Delsarte–Yudin and Cohn–Woo three-point bounds for 56 particles on the sphere S⁷ with the logarithmic repulsion −ln r

N = 56 classical particles lie on the unit sphere in ℝ⁸, and r is the chord between two. The energy E sums −ln r over all 1540 pairs, and E₀ is its minimum.

Bounds are rounded outwards (lower ones down, upper ones up). The percentages that pairs and triples leave or close come from the printed bounds.

With t = x·y = 1 − r²/2, a pair has f(t) = −½ ln(2 − 2t). The zonal polynomials of S⁷ are P₁ = t, P₂ = (8t² − 1)/7, P₃ = (10t³ − 3t)/7, P₄ = (40t⁴ − 20t² + 1)/21, P₅ = (56t⁵ − 40t³ + 5t)/21, … By the addition theorem, each structure factor S_k = 1 + (1/28) Σ_pairs P_k(t) is a sum of squares. For h = Σ c_k P_k,
E = 1568 c₀ − 28 h(1) + Σ_pairs (f − h) + 28 Σ_(k≥1) c_k S_k,
so E₀ ≥ 1568 c₀ − 28 h(1) if h ≤ f and c₁, c₂, … ≥ 0.

Where should h touch f? The uniform moments are ⟨t^j⟩ = 0, 1/8, 0, 3/80, 0, … If S₁ to S_m vanished, a particle's 55 partners would have Σ t^j = 56⟨t^j⟩ − 1 = −1, 6, −1, 11/10, −1, … up to j = m. Rule m, the Gauss or Radau quadrature for these sums, puts w partners at each root t of a polynomial. As f's derivatives are nonnegative, its Hermite interpolant there is an h ≤ f. Each has c_k ≥ 0, and proves E₀ ≥ 28 Σ w f. The last column is the rule's own 1 + Σ w P_(m+1)(t), which no real configuration can make negative. All entries are calculated from the unrounded t and w.
m | polynomial | t (w) | f(t) | lower bound | S_(m+1)
1 | 55t + 1 | −0.018 (55) | −0.3556 | −547.6 | −6.8
2 | (t + 1)(54t − 5) | −1 (5.58), 0.093 (49.42) | −0.6931, −0.2980 | −520.7 | −6.5
3 | 47t² + 7t − 5 | −0.409 (22.87), 0.260 (32.13) | −0.5180, −0.1960 | −508.046 | −0.60
4 | (t + 1)(50t² + 4t − 5) | −1 (0.51), −0.359 (24.59), 0.279 (29.9) | −0.6931, −0.4999, −0.1832 | −507.459 | 1.0
At m = 5, 30t³ + 70t² + 5t − 7 has a root outside (−1, 1). Rule 4 has S₆ = 2.7, S₇ = 0.091, S₈ = 0.87, S₉ = 0.68, S₁₀ = 1.7, and nothing negative up to k = 18, so by duality those degrees add nothing.

For an explicit h of degree 4, round the nodes to −1, −0.4, −0.4, 0.3, 0.3 (doubled where h is tangent). Calculated unrounded and shown to 6 decimals, f's divided differences are
order 0: −0.693147, −0.51481, −0.51481, −0.168236, −0.168236
order 1: 0.297229, 0.357143, 0.495105, 0.714286
order 2: 0.099856, 0.197089, 0.313115
order 3: 0.074794, 0.165752
order 4: 0.069967
h = −0.693147 + 0.297229(t + 1) + 0.099856(t + 1)(t + 0.4) + 0.074794(t + 1)(t + 0.4)² + 0.069967(t + 1)(t + 0.4)²(t − 0.3)
= −0.347367 + 0.499875t + 0.263872t² + 0.179745t³ + 0.069967t⁴
= −0.311759 + 0.553798 P₁ + 0.261499 P₂ + 0.125822 P₃ + 0.036733 P₄.
Here f − h = (t + 1)(t + 0.4)²(t − 0.3)² f⁽⁵⁾(ξ)/120 ≥ 0, h(1) = 0.66609 and E₀ ≥ −507.49.

Could real particles follow rule 4? Call its shells A, B, C. The polynomials ℓ_a = Σ ℓ_ak P_k that are 1 on shell a and 0 on the others are 0.0305 + 0.0976 P₁ + 1.0671 P₂, 0.3761 − 1.7643 P₁ − 2.1404 P₂, 0.5934 + 1.6668 P₁ + 1.0734 P₂. Sums of their products would be uniform averages, so a pair in shell c, at t, would carry 56 Σ ℓ_ak ℓ_bk P_k(t)/n_k − ℓ_a(1)δ_bc − ℓ_b(1)δ_ac triangles with the other sides a and b, where n_k = 1, 8, 35 counts harmonics. The table uses the unrounded t and ℓ, and takes each triangle on one of its sides.
ab on c | Gram determinant | count
AA on A | −4 | −0.583
AB on A | −1.846 | 1.721
AC on A | −0.52 | −1.626
BB on A | −0.515 | −6.539
BC on A | −0.006 | 29.408
CC on A | −0.311 | 2.116
BB on B | 0.522 | 7.192
BC on B | 0.737 | 16.534
CC on B | 0.66 | 12.751
CC on C | 0.81 | 18.374
The count is negative for AA on A, AC on A and BB on A. The count is positive, although a negative determinant forbids the triangle, for AB on A, BC on A and CC on A.

For three distinct particles x, y, z let u = x·y, v = x·z, p = y·z − uv and q = (1 − u²)(1 − v²). The zonal polynomials of the azimuths about x become Q₀ = 1, Q₁ = p, Q₂ = (7p² − q)/6, Q₃ = (3p³ − pq)/2, Q₄ = (33p⁴ − 18p²q + q²)/16, Q₅ = (143p⁵ − 110p³q + 15pq²)/48, … Averaged over triples, M_k[i, j] = 54⟨u^i v^j Q_k⟩ + ⟨u^(i+j) (1 − u²)^k⟩ is positive semidefinite, by the same addition theorem, and the Gram determinant requires q ≥ p². A semidefinite program adds this up to total degree D, and interval arithmetic verifies its bound.
D | moments | nearest shells t (w) with w > 0.06, uncertified | lower bound | seconds
8 | 40 | −1 (0.2), −0.9 (0.4), −0.35 (24.5), 0.28 (29.8) | −507.404 | 0.3
10 | 66 | −1 (0.2), −0.84 (0.8), −0.36 (22.5), −0.16 (2.4), 0.28 (29.1) | −507.350 | 0.6
12 | 101 | …, −0.84 (0.2), −0.56 (4.1), −0.31 (21.2), 0.12 (1.8), 0.29 (27.5) | −507.318 | 5.2
14 | 146 | …, −0.59 (2.9), −0.34 (20.4), −0.12 (2.3), 0.16 (3.7), 0.3 (25.5) | −507.297 | 8.3
16 | 203 | …, −0.41 (4.7), −0.3 (17.5), 0.1 (1.2), 0.25 (11.4), 0.31 (16.9) | −507.294 | 22

The best of 1000 numerical descents has, numerically, 5 kinds of site (16 + 12 + 12 + 12 + 4), with t from −0.754 to 0.413. Its verified energy gives −507.294 ≤ E₀ ≤ −507.096. Random positions average −474.83, so the correlation energy (the amount that the upper bound saves) is 32.27. Pairs alone leave 1.1% of the correlation energy. Triples close 15.2% of that at D = 8, 30.0% at D = 10, 38.8% at D = 12, 44.6% at D = 14 and 45.5% at D = 16, leaving 0.61%.

At D = 10 the gain over pairs (uncertified) falls to 87% without M₀, 16% without M₁, 37% without M₂ and 30% without M₃. It stays above 95% without any one of q ≥ p², M₄ and M₅. At D = 16, S₁ to S₆ are 0, 0.00019, 0, 0.041, 1.2, 2.2 in the relaxed optimum (where 0 means under 10⁻⁴) and 0, 1.8×10⁻⁵, 0.00016, 0.049, 1.5, 1.6 in the trial. On the trial, the certificate's slack comes from penalized triangles (45%), M₃ (21%), M₂ (16%), M₄ (14%) and smaller terms (4%). No pair's slack can exceed the gap, so interval bounds on it show that a ground state has every r ≥ 0.19.